Casimir bounds for Mn₄ as a triangle with a dangling site

All 4 sites are Mn²⁺ (s = 5/2). H = Σ J Sᵢ·Sⱼ over 4 bonds (model values, cm⁻¹):
J = 4 on 1–2, 1–3, 2–3
J = 2 on 3–4
Bound E₀, the lowest of its 1296 energies, by splitting H into solvable pieces.

Bounds are rounded outwards (lower ones down, upper ones up). Gaps, the slack and its shares come from the printed numbers.

If H is a sum of pieces, E₀ is at least the sum of their lowest eigenvalues. S(A) sums the spins on the sites A, so S(A)² = Σ s(s+1) + 2Σ Sᵢ·Sⱼ. Two such spins of sizes a and b, coupled to c (written a ⊗ b → c), have S(A)·S(B) = [c(c+1) − a(a+1) − b(b+1)]/2. Images are under (1 2).

Minimizing each bond, E₀ ≥ −3×4×(5/2)×(5/2 + 1) − 2×(5/2)×(5/2 + 1) = −122.5. That would need S₃·S(1,2,4) = −3×8.75 = −26.25, below its minimum −21.25.

A star is a site with some of its neighbours. A linear program shares the couplings among stars:
  2 S₃·S(1,2,4) ≥ −2×(5/2)×(15/2 + 1) = −42.5
  2 S₁·S(2,3) ≥ −2×(5/2)×(5 + 1) = −30; likewise S₂·S(1,3)
Pairs in several pieces get their full J: 2×2 = 4 on 1–2, 1–3 (and pairs equivalent by symmetry). So E₀ ≥ −42.5 − 2×30 = −102.5. No weights do better: ⟨Sᵢ·Sⱼ⟩ = −7.5 on 1–2, 1–3, 2–3; −6.25 on 3–4 obeys all such inequalities at this energy. But it makes S(1,2,3)² = 26.25 + 2×(−3×7.5) = −18.75, below its minimum 0.75.

Adding triangles:
  2 S(1,2,3)² ≥ 2×(1/2)×(3/2) = 1.5
  2 S₃·S₄ ≥ −2×(5/2)×(5/2 + 1) = −17.5
Subtract the squares' s(s+1) terms, 6×8.75 = 52.5. So E₀ ≥ 1.5 − 17.5 − 52.5 = −68.5.

S(A)², S(B)² and S(A)·S(B) commute, so mixed pieces are solvable too, bonded or not:
  2 S₃·S(1,2,4) + 0.5 S(1,2,4)² is least at 5/2 ⊗ 9/2 → 2: 2×(−13.75) + 0.5×24.75 = −15.125
  S(1,2,3)² ≥ (1/2)×(3/2) = 0.75
  −S₄·S(1,2) + 0.5 S(1,2)² is least at 5/2 ⊗ 2 → 9/2: −5 + 0.5×6 = −2
Pairs in several pieces get their full J: 2 + 2×1 = 4 on 1–2; 2×2 = 4 on 1–3; 1 − 1 = 0 on 1–4. Subtract the squares' s(s+1) terms, 5.5×8.75 = 48.125. So E₀ ≥ −15.125 + 0.75 − 2 − 48.125 = −64.5.

Any state's mean energy bounds E₀ from above. A collinear state with 3 down frustrates 1–2 and gives −2×25 − 12.5 + 25 = −37.5. In a coupled state Sᵢ acts as gᵢS(A) (projection theorem), with g = 1 at first. Joining A to B adds the energy K times the product S(A)·S(B), where K = Σ J gᵢgⱼ over the bonds between them:
  S₁ with S₂, 5/2 ⊗ 5/2 → 2: product (6 − 8.75 − 8.75)/2 = −5.75, K = 4, energy −23; g scales by 1/2 and 1/2.
  S(1,2) with S₄, 2 ⊗ 5/2 → 9/2: product (24.75 − 6 − 8.75)/2 = 5, K = 0, energy 0; g scales by (6 + 5)/24.75 = 4/9 and 5/9.
  S(1,2,4) with S₃, 9/2 ⊗ 5/2 → 2: product (6 − 24.75 − 8.75)/2 = −13.75, K = 2×4×(2/9) + 2×(5/9) = 26/9, energy −715/18.
So E₀ ≤ −23 − 715/18 = −1129/18, with S = 2.

method | certified E₀ | relative gap to −63.189
4 bonds | ≥ −122.500 | 94%
+ 6 stars | ≥ −102.500 | 62%
+ 1 triangle | ≥ −68.500 | 8.4%
3 pieces as above | ≥ −64.500 | 2.1%
SDP, ⟨O†O⟩ ≥ 0 for O linear in the spins (4 moments, <0.1 s) | ≥ −70.001 | 11%
SDP, O quadratic (17 moments, <0.1 s) | ≥ −63.308 | 0.19%
collinear | ≤ −37.500 | 41%
coupled | ≤ −62.722 | 0.74%
diagonalization (blocks ≤ 24, <0.1 s) | −63.190 to −63.189 | 0

Uncertified ⟨Sᵢ·Sⱼ⟩, averaged over images, in the ground state (coupled state in brackets): −5.75 (−5.75) on 1–2, −3.25 (−3.06) on 1–3, −7.08 (−7.64) on 3–4. The last split's slack, −63.189 + 64.5 = 1.311, divides among its pieces by how far their means in that state (from unrounded correlations) exceed their minima:
piece | mean | minimum | share with images
S(1,2,3)² | 1.734 | 0.75 | 75%
2 S₃·S(1,2,4) + 0.5 S(1,2,4)² | −14.96 | −15.125 | 13%
−S₄·S(1,2) + 0.5 S(1,2)² | −1.836 | −2 | 13%
Rounding makes the shares total 101%.

Diagonalization finds S = 2 for the ground state. It puts other total spins, led by 3, above −61.782, so at least 1.407 cm⁻¹ higher.